Zero-point energy of ²³Na²⁸Si⁻ from local energies

The ³Σ⁻ state of ²³Na²⁸Si⁻, not rotating and with electron spin ignored, is modelled in cm⁻¹ on the whole line by

H = −1.616 d²/dx² + V, V = 5870y² + 200y⁴, y = 1 − e⁻ˣ < 1.

Here x = 1.1(r − 2.875) for a bond length r in Å, and the reduced mass 12.62 u gives the kinetic coefficient K = 1.616. V was fitted to B3LYP/def2-TZVPPD energies from 2.48 to 3.61 Å (rms error 1 cm⁻¹ about its unrounded minimum) and made to keep a single well outside that range; the rounded numbers define H.

Enclose the lowest eigenvalue E₀, and test the spectroscopic formulas for ²³Na²⁸Si⁻ against it. All claims are about this model, not about experiment.

Bounds, including any figure marked "at least", are rounded outwards (lower ones down, upper ones up). Slacks and percentages come from the printed numbers.

Expanding, V = 5870(x² − x³ + 0.6174x⁴ + …). Perturbation theory then gives levels Y₀₀ + ωₑ(v + ½) − ωₑxₑ(v + ½)², with ωₑ = 2√(1.616·5870) = 194.791376, ωₑxₑ = 1.533411 and Dunham's constant Y₀₀ = 0.020647.

A Morse curve D(y − η)² has levels (2v + 1)√(KD)(1 − η) − K(v + ½)². With D = 5873 and η = 0, V minus that curve is about −3y² + 200y⁴, which is at least −0.012 (lowest at y = 0.087). So

E₀ ≥ √(1.616·5873) − 1.616/4 − 0.012 ≥ 97.004.

For A = d/dx + W(y), H = K A†A + U with U = V − KW² + K(1 − y)dW/dy, so E₀ ≥ min U. A linear W repeats the Morse comparison. A term wy² in W keeps U bounded below for |w| < √(200/1.616) = 11.1. Take

W = −0.5 + 60.287y,
U ≈ 97.0198 − 3.388y² + 200y⁴.

U has minima 97.0054 at y = −0.092 and 97.0054 at y = 0.092, so E₀ ≥ 97.005. That removes 3.5% of the Morse bound's slack. It is still 0.028 under the best upper bound below, 97.0327131. In an uncertified grid solution the discarded K⟨A†A⟩ accounts for 2.1×10⁻⁵ cm⁻¹, and the rest is the mean of U above the bound.

From above, take φ = exp(−59.8x − 60.3e⁻ˣ). Integrating by parts, 120.6⟨yⁿ⁺¹⟩ = (1 − n)⟨yⁿ⟩ + n⟨yⁿ⁻¹⟩, so ⟨y⟩ = 0.008292, ⟨y²⟩ = 0.00829187396, ⟨y³⟩ = 6.876×10⁻⁵ and ⟨y⁴⟩ = 0.000205125. The kinetic energy is 1.616·59.8/2, and

E₀ ≤ ⟨H⟩ ≈ 48.3184000 + 48.6733002 + 0.0410251, at most 97.032726.

The local energy Hφ/φ ≈ 97.041 − 5.921y² + 200y⁴ has variance σ² = 0.0077132. Also V ≥ 5880y² − 0.2, which puts E₁ above 288.5. Temple's inequality, E₀ ≥ ⟨H⟩ − σ²/(E₁ − ⟨H⟩), then lowers ⟨H⟩ by 0.0077132/(288.5 − 97.032726) ≈ 0.0000403, to E₀ ≥ 97.032684.

Now multiply φ by a polynomial F(y). Any positive ψ gives Barta's bound E₀ ≥ min Hψ/ψ, which is the factorization with W = −ψ′/ψ; a linear program chooses F for it. Temple's bound uses the F of lowest energy (Ritz's). Each slack is the distance below 97.0327131, relative to the anharmonic shift |E₀ − ωₑ/2| = 0.363.

degree ≤ | Barta | slack | Temple | slack | Ritz (upper) | time
0 | 96.996 | 10% | 97.032684 | 0.0080% | 97.032726 | 100 ms
2 | 97.005 | 7.6% | 97.032693 | 0.0055% | 97.0327190 | 500 ms
4 | barely better | – | 97.0327123 | 0.00022% | 97.0327133 | 500 ms
6 | 97.03207 | 0.18% | 97.0327130 | 2.8×10⁻⁵% | 97.0327131 | 700 ms
8 | 97.032696 | 0.0047% | 97.0327130 | 2.8×10⁻⁵% | 97.0327131 | 1.2 s

Barta's certificate for degree ≤ 6 is F = 1 + 0.0002836y + 0.002696y² + 0.00726y³ − 0.2528y⁴ − 0.19y⁵. Its local energy dips to 97.032086 at y = −0.179, 97.032075 at y = −0.010 and 97.032078 at y = 0.140, while φ has an rms width of 0.091 in y. Sturm's theorem shows that neither F nor (H − 97.03207)(Fφ)/φ has a root with y ≤ 1.

Barta's bound passes Temple's for φ alone at degree 8. For ²³Na²⁸Si⁻ the best enclosure is 97.0327130 ≤ E₀ ≤ 97.0327131 cm⁻¹. Hence ωₑ/2 = 97.396 is too high by at least 0.36, ωₑ/2 − ωₑxₑ/4 = 97.0123 is too low by at least 0.020 and ωₑ/2 − ωₑxₑ/4 + Y₀₀ = 97.032982 is too high by at least 0.00026.

Gaps and ratios use the printed bounds unless stated. Intermediate decimals and uncertified values are each rounded from full precision, but the tested formulas use the printed constants. The final lower bound is the table's at degree 6, and the worked certificates are lower rungs.